Ground-state bootstrap of a loop of three Josephson junctions

Superconducting islands 1 and 2 and the ground, 0, are joined by the junctions 1–0, 1–2 (flux phase π) and 2–0. A junction of the default area, 1, has capacitance C and Josephson energy 1, in units of e²/2C. A further capacitance C joins 1–0. H = 4nᵀc⁻¹n + V, where c is the capacitance matrix in units of C, nⱼ = −i ∂/∂φⱼ counts Cooper pairs, with no cut-off, and
  V = −cos φ₁ − cos φ₂ + cos(φ₁ − φ₂).
Bound the ground energy E₀ on both sides.

Bounds, including derived ones, are rounded outwards (lower ones down, upper ones up). Gaps and growth factors come from the printed numbers.

Here c = [3, −1; −1, 2], so the charging energy is 1.6n₁² + 1.6n₁n₂ + 2.4n₂². The ground state is invariant under (φ₁, φ₂) → (−φ₁, −φ₂). For an angle θ, write i[H, θ] = 2κm with [θ, m] = i, and V′ = i[m, V]. The stationarity of m sin tθ is the recursion 2κt⟨m cos tθ m⟩ = ⟨V′ sin tθ⟩ − ½κt³⟨cos tθ⟩. For instance, at t = 1:
  θ = φ₁: κ = 1.6, m = n₁ + 0.5n₂, V′ = sin φ₁ + 0.5 sin φ₂ − 0.5 sin(φ₁ − φ₂)
    ⟨m cos θ m⟩ = (10 − 16⟨cos φ₁⟩ − 5⟨cos φ₂⟩ − 10⟨cos 2φ₁⟩ − 5⟨cos(φ₁ + φ₂)⟩ + 5⟨cos(φ₁ − φ₂)⟩ + 5⟨cos(2φ₁ − φ₂)⟩)/64
  θ = φ₁ − φ₂: κ = 2.4, m = (n₁ − 2n₂)/3, V′ = (sin φ₁ − 2 sin φ₂ − 3 sin(φ₁ − φ₂))/3
    ⟨m cos θ m⟩ = (−15 + 10⟨cos φ₁⟩ + 5⟨cos φ₂⟩ − 36⟨cos(φ₁ − φ₂)⟩ − 5⟨cos(2φ₁ − φ₂)⟩ − 10⟨cos(φ₁ − 2φ₂)⟩ + 15⟨cos(2φ₁ − 2φ₂)⟩)/144
  θ = φ₂: κ = 2.4, m = (n₁ + 3n₂)/3, V′ = (sin φ₁ + 3 sin φ₂ + 2 sin(φ₁ − φ₂))/3
    ⟨m cos θ m⟩ = (15 − 10⟨cos φ₁⟩ − 36⟨cos φ₂⟩ − 5⟨cos(φ₁ + φ₂)⟩ + 5⟨cos(φ₁ − φ₂)⟩ − 15⟨cos 2φ₂⟩ + 10⟨cos(φ₁ − 2φ₂)⟩)/144

For a real periodic F, H is the local energy ε = (H exp F)/exp F plus a positive form in the operators ∂ⱼ − ∂ⱼF. Take
  F = 0.35 cos φ₁ + 0.28 cos φ₂ − 0.28 cos(φ₁ − φ₂)
  ∂₁F = −0.35 sin φ₁ + 0.28 sin(φ₁ − φ₂)
  ∂₂F = −0.28 sin φ₂ − 0.28 sin(φ₁ − φ₂)
  ε = −0.28616 − 0.31456 cos φ₁ − 0.2496 cos φ₂ + 0.098 cos 2φ₁ + 0.0784 cos(φ₁ + φ₂) + 0.2496 cos(φ₁ − φ₂) + 0.09408 cos 2φ₂ − 0.0784 cos(2φ₁ − φ₂) − 0.12544 cos(φ₁ − 2φ₂) + 0.09408 cos(2φ₁ − 2φ₂)
A sum of squares proves ε ≥ −0.58, so E₀ ≥ −0.58.

At level L, an operator O combines products of up to L of V's exponentials, and of up to L − 1 with one nⱼ. Every state has ⟨O†O⟩ ≥ 0, and the ground state is stationary and has ⟨O†[H, O]⟩ ≥ 0 too. The least and greatest ⟨H⟩ that they allow bound E₀, by exactly checked semidefinite duals. The gap is from the lower bound to the best trial energy, relative to the energy gained from V, −E₀ ≈ 0.450.

L | operators | lower, from ⟨O†O⟩ alone | lower | upper | gap | seconds
1 | 9 | −0.632 | −0.504 | none | 0.12 | 0.07
2 | 33 | −0.4547 | −0.45052 | 0.356 | 5.8×10⁻⁴ | 0.4
3 | 75 | −0.45049 | −0.450260892 | 0.246 | 1.8×10⁻⁷ | 4

Trial states give E₀ ≤ −0.334 (a product state) and E₀ ≤ −0.450260812 (all |nⱼ| ≤ 15). The bootstrap's upper bound can't pass about −0.063, the ground energy with n shifted by (1/3, 1/3), whose commutators are the same. With constraints left out at level 2:

restriction | lower | distance from the best trial energy grows by
no exponential multiplies an nⱼ | −0.4591 | ×34
no product of two exponentials | −0.4576 | ×28
no new operator uses φ₁ | −0.462 | ×45
no new operator uses φ₁ − φ₂ | −0.4572 | ×27
no new operator uses φ₂ | −0.4572 | ×27

The constraints bound other means too. The last two columns are uncertified.

mean of | certified at level 2, with ⟨H⟩ ≤ the trial energy | an optimum of ⟨O†O⟩ ≥ 0 at level 1 | product state
cos φ₁ | [0.325, 0.341] | 0.39 | 0.40
cos(φ₁ − φ₂) | [−0.1950, −0.1853] | −0.26 | 0.095
cos φ₂ | [0.1853, 0.1950] | 0.26 | 0.24
n₁² | [0.1012, 0.1069] | 0.10 | 0.089
n₁n₂ | [−0.0316, −0.0289] | −0.035 | 0 within 10⁻⁴
n₂² | [0.0586, 0.0622] | 0.069 | 0.028

O = −sin φ₁ + 0.4 sin φ₂ − 0.4 sin(φ₁ − φ₂) has zero mean, ⟨O[H, O]⟩ ≤ 1.37 and ⟨O²⟩ ≥ 0.912, so E₁ − E₀ ≤ 1.503 (diagonalization gives 1.427). With a flux phase of 0 on junction 1–2 instead, level 2 and a trial state put E₀ in [−0.8581, −0.8565], lower by at least 0.406. With a flux phase of π/2 on junction 1–2 instead, level 2 and a trial state put E₀ in [−0.68048, −0.67963], lower by at least 0.229. Second-order perturbation theory gives −0.729, which is provably too low.